Landau levels with both Rashba and Dresselhaus coupling

An electron in the continuum plane has H = ½π² + 0.2(σ_xπ_y − σ_yπ_x) + 0.8(σ_xπ_x − σ_yπ_y) − 0.05σ_z, with π = p + 0.25(−y, x) for a field B = 0.5, Pauli matrices σ and ħ = m = e = 1. With n the Landau index, the parity (−1)ⁿσ_z is conserved. Enclose E, the third Landau level of parity −1.

Bounds, including intermediate ones, are rounded outwards (lower ones down, upper ones up). Relative gaps and percentages come from the printed numbers.

The state (n, σ_z) has energy ½(n + ½) − 0.05σ_z. The Rashba term joins (n, ↑) to (n + 1, ↓), with the squared element 2·0.5·0.2²(n + 1) = 0.04(n + 1). The Dresselhaus term joins (n, ↓) to (n + 1, ↑), with 0.64(n + 1). The sector is a chain with energies aᵢ and bonds bᵢ from i to i + 1:
i | n, spin | aᵢ | bᵢ²
0 | 0, ↓ | 0.3 | 0.64
1 | 1, ↑ | 0.7 | 0.08
2 | 2, ↓ | 1.3 | 1.92
3 | 3, ↑ | 1.7 | 0.16
4 | 4, ↓ | 2.3 | 3.2
5 | 5, ↑ | 2.7 | 0.24
6 | 6, ↓ | 3.3 | 4.48
7 | 7, ↑ | 3.7 | 0.32
8 | 8, ↓ | 4.3 | 5.76
9 | 9, ↑ | 4.7 | 0.4
10 | 10, ↓ | 5.3 | 7.04
11 | 11, ↑ | 5.7 | 0.48
12 | 12, ↓ | 6.3 | 8.32
13 | 13, ↑ | 6.7 | 0.56

Cutting the chain gives upper bounds. For lower bounds, Cauchy–Schwarz trades each bond b of the tail for shifts −w and −b²/w of its two sites. If the tail then stays above ε, there are at most as many levels below ε as negative pivots dᵢ = aᵢ − ε − bᵢ²/dᵢ₊₁.

Keep 6 sites, with w alternating between 0.23 and 1.6 from b₅ on. Site 6 becomes 3.3 − 1.6 − 0.24/0.23 ≥ 0.656, and site 7 becomes 3.7 − 0.23 − 4.48/1.6 ≥ 0.670. Every two sites these rise by 0.65 and 0.20. At ε = 0.635:
  d₅ = 2.065 − 0.23 ≈ 1.835
  d₄ = 1.665 − 3.2/1.835 ≈ −0.0788692
  d₃ = 1.065 + 0.16/0.0788692 ≈ 3.09368
  d₂ = 0.665 − 1.92/3.09368 ≈ 0.04438
  d₁ = 0.065 − 0.08/0.04438 ≈ −1.738
  d₀ = −0.335 + 0.64/1.738 ≈ 0.033
With two negative pivots, E ≥ 0.635. The plain cut at ε = 0.732 has
  d₅ = 1.968
  d₄ = 1.568 − 3.2/1.968 ≈ −0.05802
  d₃ = 0.968 + 0.16/0.05802 ≈ 3.726
  d₂ = 0.568 − 1.92/3.726 ≈ 0.0527
  d₁ = −0.032 − 0.08/0.0527 ≈ −1.55
  d₀ = −0.432 + 0.64/1.55 ≈ −0.019
With three negative pivots, E ≤ 0.732.

Keep 12 sites, with w alternating between 0.12 and 1.5 from b₁₁ on. Site 12 becomes 6.3 − 1.5 − 0.48/0.12 ≥ 0.8000000, and site 13 becomes 6.7 − 0.12 − 8.32/1.5 ≥ 1.0333333. Every two sites these rise by 0.33 and 0.15. At ε = 0.6420475:
  d₁₁ = 5.0579525 − 0.12 ≈ 4.93795
  d₁₀ = 4.6579525 − 7.04/4.93795 ≈ 3.23226
  d₉ = 4.0579525 − 0.4/3.23226 ≈ 3.9342001
  d₈ = 3.6579525 − 5.76/3.9342001 ≈ 2.19386835
  d₇ = 3.0579525 − 0.32/2.19386835 ≈ 2.9120914231
  d₆ = 2.6579525 − 4.48/2.9120914231 ≈ 1.1195392605
  d₅ = 2.0579525 − 0.24/1.1195392605 ≈ 1.843578597746
  d₄ = 1.6579525 − 3.2/1.843578597746 ≈ −0.07780208291
  d₃ = 1.0579525 + 0.16/0.07780208291 ≈ 3.114452712
  d₂ = 0.6579525 − 1.92/3.114452712 ≈ 0.041471796
  d₁ = 0.0579525 − 0.08/0.041471796 ≈ −1.8710693
  d₀ = −0.3420475 + 0.64/1.8710693 ≈ 0.0000029
With two negative pivots, E ≥ 0.6420475. The plain cut at ε = 0.6420488 has
  d₁₁ = 5.0579512
  d₁₀ = 4.6579512 − 7.04/5.0579512 ≈ 3.2660833
  d₉ = 4.0579512 − 0.4/3.2660833 ≈ 3.93548035
  d₈ = 3.6579512 − 5.76/3.93548035 ≈ 2.19434333
  d₇ = 3.0579512 − 0.32/2.19434333 ≈ 2.912121696
  d₆ = 2.6579512 − 4.48/2.912121696 ≈ 1.119553953
  d₅ = 2.0579512 − 0.24/1.119553953 ≈ 1.843580111
  d₄ = 1.6579512 − 3.2/1.843580111 ≈ −0.077801958
  d₃ = 1.0579512 + 0.16/0.077801958 ≈ 3.11445471
  d₂ = 0.6579512 − 1.92/3.11445471 ≈ 0.041470892
  d₁ = 0.0579512 − 0.08/0.041470892 ≈ −1.8711127
  d₀ = −0.3420488 + 0.64/1.8711127 ≈ −0.0000063
With three negative pivots, E ≤ 0.6420488.

In exact arithmetic, with gaps relative to the cyclotron energy 0.5:
sites | first w | lower | upper | relative gap | seconds
3 | 1.7 | 0.1 | 1.6 | 3.0 | 0.03
4 | 0.5 | 0.2 | 1.4 | 2.4 | 0.03
5 | 1.8 | 0.59 | 1.33 | 1.5 | 0.03
6 | 0.23 | 0.635 | 0.732 | 0.19 | 0.03
8 | 0.15 | 0.6418 | 0.6472 | 0.011 | 0.03
10 | 0.13 | 0.64204 | 0.64216 | 2.4e-4 | 0.03
12 | 0.12 | 0.6420475 | 0.6420488 | 2.6e-6 | 0.04
15 | 1.4 | 0.6420476029 | 0.6420476044 | 3.0e-9 | 0.04

The eigenstate's weights on sites 0 to 11 are about 0.00906, 0.00166, 0.07702, 0.01525, 0.40300, 0.37943, 0.07265, 0.03838, 0.00255, 9.5e-4, 3.6e-5 and 1.0e-5 (uncertified). They give ⟨σ_z⟩ ≈ −0.129. Second-order perturbation theory from site 2 gives 1.3 + 0.08/0.6 − 1.92/0.4 ≈ −3.367, which is below the best lower bound by 802% of 0.5.

The first three levels of each parity:
parity | level | lower | upper
+1 | 1 | −0.25247 | −0.25246
+1 | 2 | 0.21268 | 0.21269
+1 | 3 | 0.36031 | 0.36032
−1 | 1 | −0.37012 | −0.37010
−1 | 2 | 0.05049 | 0.05050
−1 | 3 | 0.64204 | 0.64205
The ground level has parity −1, and the first gap lies between 0.11763 and 0.11766, against 0.1 without spin–orbit coupling.